How much frustration a ferromagnet on a six-coordinated tetragonal net survives, J = (−1, J₂, −1)

Spins 1/2 sit on an infinite six-coordinated tetragonal net. Its 3D cell has eight sites (A1 to A8), and A5(0,0,2) is A5 shifted by (0,0,2) cells. Each cell's 24 bonds form three symmetry classes:
class 1, J₁ = −1: A1–A5(0,0,2), A1–A8, A2–A3, A2–A7, A3–A6, A4–A5, A4–A8, A6–A7(0,0,−2) (making chains)
class 2, J₂ > 0: A1–A4, A1–A4(0,0,2), A2–A6, A2–A6(0,0,2), A3–A7, A3–A7(0,0,−2), A5–A8, A5–A8(0,0,−2) (making chains)
class 3, J₃ = −1: A1–A2, A1–A2(0,0,1), A3–A5(−1,0,0), A3–A5(−1,0,1), A4–A6(1,−1,0), A4–A6(1,−1,1), A7–A8(0,1,0), A7–A8(0,1,1) (making chains)
H = Σ J Sᵢ·Sⱼ counts each bond once, with ħ = 1. Bound J₂*, the largest J₂ at which the fully polarized state is a ground state.

Bounds are rounded outwards (lower ones down, upper ones up), and a tiny safety margin can shift even round values. Gaps and percentages come from the printed bounds.

Let p₁, p₂, p₃ average the singlet projector Π = 1/4 − S·S by class. A cell's energy exceeds the polarized state's by 8p₁ − 8J₂p₂ + 8p₃. Three spins obey aΠ₁₂ + bΠ₂₃ ≥ Π₁₃/(1/a + 1/b) for a, b > 0, like conductances in series. The path A1–A8–A4 spans a class-2 bond. Sharing each ferromagnetic coupling among that path's symmetry copies gives 1/2 to each of its two class-1 bonds. So J₂* ≥ 1/(2 × 2) = 1/4.

To test magnons of long wavelength, tilt the spins by small angles proportional to u = 0, 0, 1, 0, 0, 1, 0, 0 on A1, A2, A3, A4, A5, A6, A7, A8, growing by −1, 0 and 0 per cell along the axes. A bond's Π is then proportional to (Δu)², and by class Σ(Δu)² is 2 × 1² = 2, 4 × 1² = 4 and 0. So J₂* ≤ 2/4 = 1/2 = 0.5.

This optimized state lies below the polarized one for J₂ over its entry, by interval arithmetic.
state | J₂* ≤
one magnon, with Bloch phases (180°, 180°, 43°) per cell | 0.407
A search for compact bound states of two, three or four magnons found none that beats one magnon.

Spread the coefficients of 8p₁ − 8J₂p₂ + 8p₃ over a cluster to make an operator W, perhaps with added terms whose weights cancel over equivalent places. If W ≥ 0, then summing its symmetry copies shows that no state lies below the polarized one, so J₂* ≥ J₂. Here are six of 50 clusters tried with tuned weights, each the best trade-off of bound and simplicity in its size range, except IV, picked as a weaker contrast:
I, a class-1 bond with four of its eight neighbours: A1, A5(0,0,2), A8, A4(0,0,2), A2(0,0,1), A3(1,0,1)
II, a class-2 bond with five of its nine neighbours and two further sites: A1, A4, A8, A5, A5(0,0,2), A1(0,0,−2), A4(0,0,2), A3(1,0,−1), A3(1,0,2)
III, a class-1 bond with six of its eight neighbours and two further sites: A1, A5(0,0,2), A8, A4(0,0,2), A4, A8(0,0,2), A2(0,0,1), A3(1,0,1), A5, A1(0,0,2)
IV, a hexagon with six of its 22 neighbours: A1, A2, A1(0,0,−1), A4(0,0,1), A6(1,−1,1), A4, A8, A5(0,0,1), A5, A8(0,0,1), A8(0,0,−1), A5(0,0,2)
V, a hexagon with six of its 22 neighbours and one further site: A1, A2, A1(0,0,−1), A2(0,0,−1), A6(0,0,1), A2(0,0,1), A4, A4(0,0,1), A6(1,−1,1), A3(0,0,1), A7(0,0,−1), A8, A5(0,0,1)
VI, a class-1 bond with its eight neighbours and four further sites: A1, A5(0,0,2), A8, A4(0,0,2), A4, A8(0,0,2), A2(0,0,1), A3(1,0,1), A2, A3(1,0,2), A5, A1(0,0,2), A1(0,0,−2), A5(0,0,4)
The table has the best J₂ at which a search by Newton's method certified each, to 0.001, with the number of free weights in brackets.
cluster | sites | equal weights | tuned weights | added pair terms | added four-site terms | gap relative to 0.407 | seconds
I | 6 | 0.222 | 0.249 (1) | none free | none free | 39% | 0.4
II | 9 | 0.223 | 0.249 (4) | 0.249 (6) | 0.249 (24) | 39% | 3
III | 10 | 0.225 | 0.249 (5) | 0.249 (9) | 0.249 (57) | 39% | 9
IV | 12 | 0.219 | 0.249 (2) | 0.310 (6) | not run | 24% | 4
V | 13 | 0.235 | 0.307 (7) | 0.309 (20) | not run | 24% | 19
VI | 14 | 0.229 | 0.249 (8) | 0.249 (25) | not run | 39% | 48

At J₂ = 0.3, number the sites of V from 1 to 13 and share out these weights evenly:
Π, class 1, total 8: 0.02 over 1–12, 3–13; 2.86 over 4–11, 6–10; 5.11 over 5–10, 5–11; 0.01 over 7–12, 8–13
Π, class 2, total −2.4: 0.03 over 1–7, 3–8; −1.79 over 4–5, 5–6; −0.64 over 10–11
Π, class 3, total 8: 3.45 over 1–2, 2–3; 4.44 over 1–6, 3–4; 0.11 over 7–9, 8–9
Interval Cholesky factorization proves W ≥ 0.0069 outside the polarized multiplet, where it vanishes, so J₂* ≥ 0.3. The table's 0.307 comes from a separate certificate at that J₂, with the weights tuned to seven decimals.

The best lower bound is the table's entry for IV with added pair terms, whose certificate isn't printed. So 0.310 ≤ J₂* ≤ 0.407. Cluster IV closes 38% of the distance from 0.25 to 0.407. No state tried beats the single magnon's 0.407, but the bounds leave room for one.